Ground-space overlaps and the gap of a 5-state chain with a matrix-product ground state

On an infinite chain with the states |0⟩, |1⟩, |2⟩, |3⟩, |4⟩, Ω has amplitudes ⋯A(s₁)A(s₂)⋯, where
A(0) = [[1,0,−1], [0,1,0], [1,0,−1]]
A(1) = [[0,0,1], [0,1,0], [−1,0,1]]
A(2) = [[0,1,0], [1,0,1], [0,1,0]]
A(3) = [[1,0,0], [0,0,0], [1,0,1]]
A(4) = [[0,1,0], [−1,0,1], [0,−1,0]]
In H = Σhᵢ, each h projects 2 adjacent sites on the kernel of their density matrix in Ω. Bound the bulk gap Δ.

All bounds are rounded outwards (lower ones down, upper ones up). Percentages come from the printed bounds.

The entries of A(s₁)A(s₂) give the 2-site states that occur in Ω:
(1,1): |01⟩ + |10⟩ − |11⟩ + |13⟩ + |22⟩ − |24⟩ + |30⟩ + |33⟩ + |42⟩ − |44⟩
(1,2): 2|04⟩ + |12⟩ − |14⟩ + |20⟩ + |21⟩ + |32⟩ + |34⟩ + |40⟩ + |41⟩
(1,3): −|03⟩ − |10⟩ + |11⟩ + |13⟩ + |22⟩ + |24⟩ − |30⟩ + |31⟩ + |42⟩ + |44⟩
(2,1): |02⟩ − |04⟩ + |12⟩ − |14⟩ + 2|20⟩ − |21⟩ + 2|23⟩ − |41⟩
(2,2): |00⟩ + |01⟩ + |10⟩ + |11⟩ + 2|22⟩ − 2|44⟩
(2,3): |02⟩ + |04⟩ + |12⟩ + |14⟩ − 2|20⟩ + 2|21⟩ + |23⟩ + |43⟩
(3,1): |01⟩ − |11⟩ + |22⟩ − |24⟩ + 2|30⟩ − |31⟩ + 2|33⟩ − |42⟩ + |44⟩
(3,2): 2|04⟩ − 2|14⟩ + |20⟩ + |21⟩ + 2|32⟩ − |40⟩ − |41⟩
(3,3): −|03⟩ + |13⟩ + |22⟩ + |24⟩ − 2|30⟩ + 2|31⟩ + |33⟩ − |42⟩ − |44⟩
They span 9 of 25 dimensions. Products of length 2 span all 3×3 matrices and 3 sites have exactly 9 zero-energy states. So on any longer stretch those differ only by their end indices, and Ω is the infinite chain's only one.

Lower bounds. Let εₘ be the least nonzero level of m consecutive terms with open ends. Terms more than 1 apart commute, so their products are ≥ 0, and ‖h‖ ≤ 1. Squaring the block and adding its translates, as Knabe did, then gives Δ ≥ (mεₘ − 1)/(m − 1), which no length below makes positive. A semidefinite program also looks for a γ for which H² − γH splits into positive m-term pieces and positive distant products, so Δ ≥ γ.
m | largest matrix | εₘ ≥ | unknowns in the program | γ | seconds
2 | 63 | 0.2156 | 72 | fails (≈ −0.35) | 0.08
3 | 313 | 0.2021 | – | not run | 0.1

The transfer map E(X) = ΣA(s)XA(s)ᵀ is [[2,−1,2,−1,2], [2,0,0,−2,2], [2,0,2,0,2], [2,−2,0,0,2], [3,−1,2,−1,3]] on X₁₁,X₁₃,X₂₂,X₃₁,X₃₃ and [[1,2], [2,0]] on X₁₂,X₂₃ (likewise transposed). From x(x − 2)(x − 6)(x² + x + 2)(x² − x − 4)² = 0 its top eigenvalue is λ = 6, with left eigenvector L = [[4,0,−1], [0,4,0], [−1,0,4]] and right R = [[5,0,3], [0,6,0], [3,0,7]]. The next in modulus is 2.56, so the correlation length is 1.17.

Inner products of n-site ground states are entries of Eⁿ, here block by block:
E²: [[10,−2,12,−2,10], [6,0,8,−4,6], [14,−4,12,−4,14], [6,−4,8,0,6], [15,−4,16,−4,15]]; [[5,2], [2,4]]
E³: [[66,−16,64,−16,66], [38,−4,40,−12,38], [78,−20,80,−20,78], [38,−12,40,−4,38], [91,−22,92,−22,91]]; [[9,10], [10,4]]
They fix δ = ‖G_XY G_YZ − G_XYZ‖, where G projects on the zero-energy states of adjacent stretches X, Y, Z. Following Fannes, Nachtergaele and Werner, cover the chain by blocks XY of m terms, s = |X| = |Z| sites apart. Each is at least εₘ(1 − G), and those projectors add up to an operator with gap at least 1 − 2δ. Averaging over the s placements gives Δ ≥ (s/m)εₘ(1 − 2δ):
2+1+2 sites: δ ≤ 0.556, no bound
2+2+2 sites: δ ≤ 0.204, Δ ≥ (2/3)·0.2021·0.592 ≥ 0.0797
Nachtergaele's martingale method instead sorts an excitation by the leftmost site Z at which it leaves the ground space. If YZ has n sites and m terms, X is infinite and δ√n < 1, then Δ ≥ εₘ(1 − δ√n)²/m:
∞+2+1 sites: δ ≤ 0.221, δ√3 ≤ 0.383, Δ ≥ 0.2156·0.617²/2 ≥ 0.0410
∞+3+1 sites: δ ≤ 0.0966, δ√4 ≤ 0.194, Δ ≥ 0.2021·0.806²/3 ≥ 0.0437

One site has density matrix [[30,−3,0,0,0], [−3,34,0,6,0], [0,0,54,0,4], [0,6,0,38,0], [0,0,4,0,42]]/198. A single mode Σₓe^(ikx)(Oₓ − ⟨O⟩)Ω is orthogonal to Ω, so Δ is at most its energy f/S, where f and S are the Fourier sums over all x of ⟨O₀†HOₓ⟩ and of the connected Cₓ = ⟨O₀†Oₓ⟩. Cₓ and S come from unrounded values. The 9 best distinct bounds from the |s⟩⟨t|, with k the best multiple of π/2 or π/3 for each O:
O | ⟨O⟩ | C₀, C₁, C₂ | f | k | S | Δ ≤
|1⟩⟨2| | 0 | 3/11, 1/36, 113/7128 | 0.354 + 0.0217 cos k | 0 | 490/1287 | 0.987
|1⟩⟨3| | 1/33 | 208/1089, 0.0264, 0.00883 | 0.2491 + 0.009025 cos k | 0 | 0.2695 | 0.958
|2⟩⟨0| | 0 | 5/33, −2/297, 31/3564 | 0.179 − 0.0161 cos k | 0 | 206/1287 | 1.02
|2⟩⟨1| | 0 | 17/99, 1/36, 113/7128 | 0.1935 + 0.01439 cos k | 0 | 40/143 | 0.744
|2⟩⟨3| | 0 | 19/99, 0, 1/54 | 0.20057 − 0.00093094 cos k | 0 | 313/1287 | 0.821
|3⟩⟨3| | 19/99 | 0.155, 0.0263, 43/13068 | 0.1884 + 0.02817 cos k | 0 | 0.2101 | 1.04
|4⟩⟨0| | 0 | 5/33, 0, 5/594 | 0.16664 − 0.012938 cos k | 0 | 25/143 | 0.880
|4⟩⟨1| | 0 | 17/99, 19/1188, 85/7128 | 0.197 + 0.00763 cos k | 0 | 311/1287 | 0.847
|4⟩⟨4| | 7/33 | 182/1089, 5/242, −7/726 | 0.16166 + 0.022813 cos k | π/2 | 0.18734 | 0.863
Optimizing a plane wave of one tensor that replaces the A's on 1, 2, 3 sites (36, 180, 900 parameters, 9 s) gives Δ ≤ 0.208, 0.186, 0.184 at k = 0.

So 0.0797 ≤ Δ ≤ 0.184, a width of 57% of the upper bound. Overlapping blocks reach 43% of the upper bound, and the martingale method 24%.